CH₄⁹⁺ as a square pyramid: a lower bound from the local energy of a combination of Slater functions

An electron moves around these fixed nuclei, with positions (x, y, z) in bohr:
  1: charge 6 at (0, 0, 0.004)
  2: charge 1 at (0.226, 0, −0.22)
  3: charge 1 at (0, 0.226, −0.22)
  4: charge 1 at (−0.226, 0, −0.22)
  5: charge 1 at (0, −0.226, −0.22)
E is the ground-state energy. In atomic units, without the constant repulsion between the nuclei, H = −∇²/2 + V, where V is the sum over the nuclei of −(charge)/(distance from the nucleus). Write Δ for ∇².
A variational calculation with many Gaussians gives E ≈ −30.320 (computed). The task is to prove a lower bound without a basis set.

Terms that are alike share a coefficient, and are written as sums:
  Σ is over all the nuclei
  Σ_A is over nucleus 1
  Σ_B is over nuclei 2, 3, 4 and 5
  Σ_K is over the pairs (1, 2), (1, 3), (1, 4) and (1, 5), 0.32 apart
  Σ_L is over the pairs (2, 3), (2, 5), (3, 4) and (4, 5), 0.32 apart
  Σ_M is over the pairs (2, 4) and (3, 5), 0.45 apart
Inside a sum, a is the electron's distance from the first nucleus and b from the second. So |∇a| = 1 and Δa = 2/a, and c = ∇a·∇b is the cosine of the angle between the directions to the two nuclei. Also r² = x² + y² + z².

For a positive function P, which may have cusps but no kink across a surface, the local energy of φ = P is
  W = Hφ/φ = V − ΔP/(2P).
For any state ψ, integration by parts gives ⟨ψ|H − W|ψ⟩ = ∫|∇ψ − ψ∇φ/φ|²/2 ≥ 0, so E ≥ inf W (Barta's inequality). If P is a linear combination of fixed functions, W ≥ a given bound is one linear constraint on the coefficients for each point, so the best bound comes from linear programs, and needs no integrals. Only a few constraints are active. Adding a multiple of f to P changes W at the rate ((V − W)f − Δf/2)/P. The sum of these rates, weighted by the active constraints' Lagrange multipliers, is the rate at which the best bound starts to change, so it gives the coefficient's sign. The exception is an f that outgrows P far away, as a negative coefficient would then make P negative. Limits are for ε → 0⁺. Where W diverges, the constraint is that its leading coefficient is not negative, and the rates are those of that coefficient. The rates use the printed coefficients. Multipliers and optimized values are only computed. The multipliers add up to 1, apart from those where W diverges, and negligible ones are left out. “Proved” means that P > 0 and W ≥ the bound were verified for all configurations by interval arithmetic on boxes, with 1/r as a coordinate far away, and with each pole bounded through its coefficient. Proved bounds are rounded down, and the gaps and their percentages come from the bounds and E as printed.

Far away, W tends to −k²/2 if P falls off as exp(−kr), so the bound can only approach E if k ≤ √(−2E) ≈ 7.79. Start with equal orbitals on all the nuclei, P = Σ(exp(−6.7a)). At a nucleus, W has a pole with coefficient 6.7/P minus the charge. For one nucleus of each kind:
  nucleus 1: P ≈ 1.474, coefficient −1.455
  nucleus 2: P ≈ 1.402, coefficient 3.779
A negative pole leaves W unbounded below, so this gives no bound.

Each new term comes from a scan of simple ones, with exponents and constants sized from the variational calculation. Every candidate in turn is added, with all the coefficients roughly optimized, and is set aside if that fails or makes them very large. One of the rest is picked by how close its bound comes to the computed E, with a penalty for a long formula. The other candidates shown are sampled afterwards, favouring those that gain, but leaving out any that beat it or nearly tie. Pairs of the candidates shown are tried too, though some may be skipped. A pair is kept only if it looks clearly better than those tried that include the term picked and have no tiny coefficient. The search also tries dropping a term that it added earlier. These tries are reported only when they are adopted.

Round 1. About 90 candidates are tried for a term βf, including these:
  f = Σ_K(exp(−1.34a − 5.36b)), Δf = Σ_K((−2.68/a − 10.72/b + 1.7956(17 + 8c)) exp(−1.34a − 5.36b)).
  f = z² exp(−10√(0.05 + r²)), Δf = (2 + 100r²z²/(0.05 + r²) + 10r²z²/((0.05 + r²)√(0.05 + r²)) − 70z²/√(0.05 + r²)) exp(−10√(0.05 + r²)).
  f = Σ_L(exp(−6.7b)/(0.5 + a) + exp(−6.7a)/(0.5 + b)), Δf = Σ_L((−13.4/(a(0.5 + b)) + 44.89/(0.5 + b) − 2/(b(0.5 + b)²) + 13.4c/(0.5 + b)² + 2/(0.5 + b)³) exp(−6.7a) + (−13.4/(b(0.5 + a)) + 44.89/(0.5 + a) − 2/(a(0.5 + a)²) + 13.4c/(0.5 + a)² + 2/(0.5 + a)³) exp(−6.7b)).
  f = Σ_L((a² − b²) exp(−10a) + (b² − a²) exp(−10b)), Δf = Σ_L((−60a + 20b²/a + 100a² − 100b² + 40bc) exp(−10a) + (20a²/b − 60b − 100a² + 40ac + 100b²) exp(−10b)).
  f = Σ_K(exp(−3.35a − 3.35b)), Δf = Σ_K((−6.7/a − 6.7/b + 22.445(1 + c)) exp(−3.35a − 3.35b)).
  f = Σ_K(exp(−6.7a)/(0.5 + b)), Δf = Σ_K((−13.4/(a(0.5 + b)) + 44.89/(0.5 + b) − 2/(b(0.5 + b)²) + 13.4c/(0.5 + b)² + 2/(0.5 + b)³) exp(−6.7a)).
With all the coefficients optimized again:
  f | best β | bound
  Σ_K(exp(−1.34a − 5.36b)) | −0.64 | −56
  z² exp(−10√(0.05 + r²)) | no bound
  Σ_L(exp(−6.7b)/(0.5 + a) + exp(−6.7a)/(0.5 + b)) | −0.31 | −50
  Σ_L((a² − b²) exp(−10a) + (b² − a²) exp(−10b)) | no bound
  Σ_K(exp(−3.35a − 3.35b)) | −0.59 | −91
  Σ_K(exp(−6.7a)/(0.5 + b)) | 1.8 | −34
Keep Σ_K(exp(−6.7a)/(0.5 + b)), so that P = Σ(exp(−6.7a)) + β Σ_K(exp(−6.7a)/(0.5 + b)).
With β = 2, E ≥ −34.5 is proved, which leaves a gap of 4.2 to the computed E.
At the optimum, the active constraint is:
  (1) (0, 0, −0.25), 0.23 from nuclei 2, 3, 4 and 5: multiplier 1

Round 2. About 90 candidates are tried for a term γf, including these:
  f = exp(−10√(0.1 + r²)), Δf = (100r²/(0.1 + r²) + 10r²/((0.1 + r²)√(0.1 + r²)) − 30/√(0.1 + r²)) exp(−10√(0.1 + r²)).
  f = Σ_M((a² − b²) exp(−10a) + (b² − a²) exp(−10b)), Δf = Σ_M((−60a + 20b²/a + 100a² − 100b² + 40bc) exp(−10a) + (20a²/b − 60b − 100a² + 40ac + 100b²) exp(−10b)).
  f = Σ_B(exp(−6.7a)/(0.5 + a)), Δf = Σ_B((−13.4/(a(0.5 + a)) + 44.89/(0.5 + a) − 2/(a(0.5 + a)²) + 13.4/(0.5 + a)² + 2/(0.5 + a)³) exp(−6.7a)).
  f = Σ_M((a − b) exp(−6.7a) + (b − a) exp(−6.7b)), Δf = Σ_M((2/a − 13.4(a − b)/a − 2/b + 13.4(c − 1) + 44.89(a − b)) exp(−6.7a) + (−2/a + 2/b − 13.4(b − a)/b + 13.4(c − 1) + 44.89(b − a)) exp(−6.7b)).
  f = Σ_M(b exp(−6.7a) + a exp(−6.7b)), Δf = Σ_M((2/b − 13.4b/a + 44.89b − 13.4c) exp(−6.7a) + (2/a − 13.4a/b + 44.89a − 13.4c) exp(−6.7b)). It outgrows P far away, so γ ≥ 0.
  f = r² exp(−6.7√(0.1 + r²)), Δf = (6 + 44.89r⁴/(0.1 + r²) + 6.7r⁴/((0.1 + r²)√(0.1 + r²)) − 46.9r²/√(0.1 + r²)) exp(−6.7√(0.1 + r²)). It outgrows P far away, so γ ≥ 0.
  f = Σ_M(exp(−3.35a − 3.35b)), Δf = Σ_M((−6.7/a − 6.7/b + 22.445(1 + c)) exp(−3.35a − 3.35b)).
With all the coefficients optimized again:
  f | rate at (1) | best γ | bound
  exp(−10√(0.1 + r²)) | 0.038 | 13 | −34.02
  Σ_M((a² − b²) exp(−10a) + (b² − a²) exp(−10b)) | 1.2 | 2.0 | −32.55
  Σ_B(exp(−6.7a)/(0.5 + a)) | −1.9 | −0.34 | −33.36
  Σ_M((a − b) exp(−6.7a) + (b − a) exp(−6.7b)) | 3.7 | 1.2 | −32.45
  Σ_M(b exp(−6.7a) + a exp(−6.7b)) | −3.1 | no gain (meaning under about 1% of what is left to gain)
  r² exp(−6.7√(0.1 + r²)) | −0.011 | no gain
  Σ_M(exp(−3.35a − 3.35b)) | 3.2 | 6.4 | −32.75
Keep Σ_M((a − b) exp(−6.7a) + (b − a) exp(−6.7b)), so that P = Σ(exp(−6.7a)) + β Σ_K(exp(−6.7a)/(0.5 + b)) + γ Σ_M((a − b) exp(−6.7a) + (b − a) exp(−6.7b)).
With γ = 1.2 and β = 2, E ≥ −32.5 is proved, which leaves a gap of 2.2.
At the optimum, the active constraints are:
  (1) (0, 0, 0.17), 0.17 from nucleus 1: multiplier 0.95
  (2) (0.35, 0, −0.16), 0.14 from nucleus 2: multiplier 0.05

Round 3. About 90 candidates are tried for a term δf, including these:
  f = Σ_K(exp(−6.7a)/(0.2 + b)), Δf = Σ_K((−13.4/(a(0.2 + b)) + 44.89/(0.2 + b) − 2/(b(0.2 + b)²) + 13.4c/(0.2 + b)² + 2/(0.2 + b)³) exp(−6.7a)).
  f = exp(−6.7√(0.05 + r²)), Δf = (44.89r²/(0.05 + r²) + 6.7r²/((0.05 + r²)√(0.05 + r²)) − 20.1/√(0.05 + r²)) exp(−6.7√(0.05 + r²)).
  f = Σ_M(exp(−3.35a − 3.35b)/(a + b)), Δf = Σ_M((−6.7/(a(a + b)) − 6.7/(b(a + b)) + 22.445(1 + c)/(a + b) − 2/(a(a + b)²) − 2/(b(a + b)²) + 13.4(1 + c)/(a + b)² + 4(1 + c)/(a + b)³) exp(−3.35a − 3.35b)).
  f = Σ_K(a² exp(−6.7b)), Δf = Σ_K((6 − 13.4a²/b + 44.89a² − 26.8ac) exp(−6.7b)). It outgrows P far away, so δ ≥ 0.
With all the coefficients optimized again:
  f | rates at (1), (2) | weighted sum | best δ | bound
  Σ_K(exp(−6.7a)/(0.2 + b)) | −1.5, −3.0 | −1.6 | −0.46 | −31.95
  exp(−6.7√(0.05 + r²)) | 0.49, 0.14 | 0.47 | 2.8 | −31.85
  Σ_M(exp(−3.35a − 3.35b)/(a + b)) | −0.80, −0.66 | −0.79 | −0.21 | −32.30
  Σ_K(a² exp(−6.7b)) | −0.0967, 1.65 | −0.0094 | no gain
Keep exp(−6.7√(0.05 + r²)), so that P = Σ(exp(−6.7a)) + β Σ_K(exp(−6.7a)/(0.5 + b)) + γ Σ_M((a − b) exp(−6.7a) + (b − a) exp(−6.7b)) + δ exp(−6.7√(0.05 + r²)).
With δ = 3, γ = 1 and β = 2.6, E ≥ −31.89 is proved, which leaves a gap of 1.6.
At the optimum, the active constraints are:
  (1) (0.2, 0.2, −0.11), 0.23 from nuclei 2 and 3: multiplier 0.49
  (2) (0, 0, 0.09), 0.086 from nucleus 1: multiplier 0.45
  (3) (0, 0.34, −0.12), 0.15 from nucleus 3: multiplier 0.06

Round 4. So far k = 6.7. Try other values in P = Σ(exp(−ka)) + β Σ_K(exp(−ka)/(0.5 + b)) + γ Σ_M((a − b) exp(−ka) + (b − a) exp(−kb)) + δ exp(−k√(0.05 + r²)), optimizing the coefficients for each:
  k = 5.6: no bound
  k = 6.2: −32.09
  k = 6.7: −31.85
  k = 7.3: −32.22
  k = 7.7: −32.95
So k stays at 6.7.

Round 5. About 90 candidates are tried for a term ηf, including these:
  f = Σ_K(exp(−10a − 10b)), Δf = Σ_K((−20/a − 20/b + 200 + 200c) exp(−10a − 10b)).
  f = Σ_K(b exp(−6.7a)), Δf = Σ_K((2/b − 13.4b/a + 44.89b − 13.4c) exp(−6.7a)). It outgrows P far away, so η ≥ 0.
  f = Σ_M(exp(−5.36a − 1.34b) + exp(−1.34a − 5.36b)), Δf = Σ_M((−10.72/a − 2.68/b + 1.7956(17 + 8c)) exp(−5.36a − 1.34b) + (−2.68/a − 10.72/b + 1.7956(17 + 8c)) exp(−1.34a − 5.36b)).
  f = Σ_A(a³ exp(−6.7a)), Δf = Σ_A((12a − 53.6a² + 44.89a³) exp(−6.7a)). It outgrows P far away, so η ≥ 0.
  f = Σ_L(exp(−6.7a − 3.35b) + exp(−3.35a − 6.7b)), Δf = Σ_L((−13.4/a − 6.7/b + 11.2225(5 + 4c)) exp(−6.7a − 3.35b) + (−6.7/a − 13.4/b + 11.2225(5 + 4c)) exp(−3.35a − 6.7b)).
With all the coefficients optimized again:
  f | rates at (1), (2), (3) | weighted sum | best η | bound
  Σ_K(exp(−10a − 10b)) | −0.26, −0.39, −0.24 | −0.32 | −1.7 | −31.27
  Σ_K(b exp(−6.7a)) | 0.0017, 1.5, 0.10 | 0.68 | 0.57 | −31.57
  Σ_M(exp(−5.36a − 1.34b) + exp(−1.34a − 5.36b)) | 0.88, −1.8, 2.2 | −0.25 | −0.62 | −31.54
  Σ_A(a³ exp(−6.7a)) | 0.00039, −0.025, 0.019 | −0.0099 | no gain
  Σ_L(exp(−6.7a − 3.35b) + exp(−3.35a − 6.7b)) | 0.34, −1.4, 0.32 | −0.44 | −0.14 | −31.81
Keep Σ_K(exp(−10a − 10b)), so that P = Σ(exp(−6.7a)) + β Σ_K(exp(−6.7a)/(0.5 + b)) + γ Σ_M((a − b) exp(−6.7a) + (b − a) exp(−6.7b)) + δ exp(−6.7√(0.05 + r²)) + η Σ_K(exp(−10a − 10b)).
With η = −1.7, δ = 2.3, γ = 1.1 and β = 2.2, E ≥ −31.29 is proved, which leaves a gap of 0.97.
At the optimum, the active constraints are:
  (1) (0, 0, 0.1), 0.096 from nucleus 1: multiplier 0.4
  (2) (0.19, 0, −0.12), 0.11 from nucleus 2: multiplier 0.32
  (3) (0.21, 0.21, −0.06), 0.26 from nuclei 2 and 3: multiplier 0.28

Round 6. About 90 candidates are tried for a term ζf, including these:
  f = Σ_K(exp(−6.7b)/(0.5 + a)), Δf = Σ_K((−13.4/(b(0.5 + a)) + 44.89/(0.5 + a) − 2/(a(0.5 + a)²) + 13.4c/(0.5 + a)² + 2/(0.5 + a)³) exp(−6.7b)).
  f = z exp(−10√(0.1 + r²)), Δf = (100r²z/(0.1 + r²) + 10r²z/((0.1 + r²)√(0.1 + r²)) − 50z/√(0.1 + r²)) exp(−10√(0.1 + r²)).
  f = Σ_K(exp(−3.35a − 6.7b)), Δf = Σ_K((−6.7/a − 13.4/b + 11.2225(5 + 4c)) exp(−3.35a − 6.7b)).
  f = Σ_K((b − a) exp(−6.7b)), Δf = Σ_K((−2/a + 2/b − 13.4(b − a)/b + 13.4(c − 1) + 44.89(b − a)) exp(−6.7b)).
  f = z exp(−10√(0.05 + r²)), Δf = (100r²z/(0.05 + r²) + 10r²z/((0.05 + r²)√(0.05 + r²)) − 50z/√(0.05 + r²)) exp(−10√(0.05 + r²)).
  f = Σ_K((b² − a²) exp(−10b)), Δf = Σ_K((20a²/b − 60b − 100a² + 40ac + 100b²) exp(−10b)).
  f = z exp(−6.7√(0.05 + r²))/(0.05 + r²), Δf = (−33.5z/((0.05 + r²)√(0.05 + r²)) − 10z/(0.05 + r²)² + 44.89r²z/(0.05 + r²)² + 33.5r²z/((0.05 + r²)²√(0.05 + r²)) + 8r²z/(0.05 + r²)³) exp(−6.7√(0.05 + r²)).
With all the coefficients optimized again:
  f | rates at (1), (2), (3) | weighted sum | best ζ | bound
  Σ_K(exp(−6.7b)/(0.5 + a)) | −3.1, 5.6, −0.065 | 0.53 | 0.45 | −31.20
  z exp(−10√(0.1 + r²)) | 0.016, −0.021, −0.011 | −0.0034 | no gain
  Σ_K(exp(−3.35a − 6.7b)) | −1.2, 2.9, −0.28 | 0.37 | 0.43 | −31.18
  Σ_K((b − a) exp(−6.7b)) | −0.22, 0.83, 0.64 | 0.36 | 0.62 | −31.15
  z exp(−10√(0.05 + r²)) | 0.066, −0.046, −0.018 | 0.0066 | no gain
  Σ_K((b² − a²) exp(−10b)) | −0.040, 0.52, 0.24 | 0.22 | 1.6 | −31.08
  z exp(−6.7√(0.05 + r²))/(0.05 + r²) | 4.2, −1.3, −0.32 | 1.2 | 0.053 | −31.24
Some of their pairs, including the one that looked best, as ζf + κg:
  f | g | best ζ, κ | bound
  z exp(−10√(0.1 + r²)) | Σ_K(exp(−3.35a − 6.7b)) | −3.8, 0.46 | −31.17
  Σ_K((b − a) exp(−6.7b)) | z exp(−6.7√(0.05 + r²))/(0.05 + r²) | 0.93, 0.12 | −30.96
  Σ_K(exp(−6.7b)/(0.5 + a)) | z exp(−10√(0.1 + r²)) | 0.52, −4.3 | −31.20
  Σ_K((b² − a²) exp(−10b)) | z exp(−6.7√(0.05 + r²))/(0.05 + r²) | 1.7, 0.055 | −31.05
Keep Σ_K((b − a) exp(−6.7b)) and z exp(−6.7√(0.05 + r²))/(0.05 + r²), so that P = Σ(exp(−6.7a)) + β Σ_K(exp(−6.7a)/(0.5 + b)) + γ Σ_M((a − b) exp(−6.7a) + (b − a) exp(−6.7b)) + δ exp(−6.7√(0.05 + r²)) + η Σ_K(exp(−10a − 10b)) + ζ Σ_K((b − a) exp(−6.7b)) + κz exp(−6.7√(0.05 + r²))/(0.05 + r²).
With κ = 0.12, ζ = 0.9, η = −2, δ = 2, γ = 0.42 and β = 2.19, E ≥ −30.98 is proved, which leaves a gap of 0.66.

In all, P = Σ(exp(−6.7a)) + 2.19 Σ_K(exp(−6.7a)/(0.5 + b)) + 0.42 Σ_M((a − b) exp(−6.7a) + (b − a) exp(−6.7b)) + 2 exp(−6.7√(0.05 + r²)) − 2 Σ_K(exp(−10a − 10b)) + 0.9 Σ_K((b − a) exp(−6.7b)) + 0.12z exp(−6.7√(0.05 + r²))/(0.05 + r²)
gives E ≥ −30.98. The gap is 2.2% of the binding energy, −E.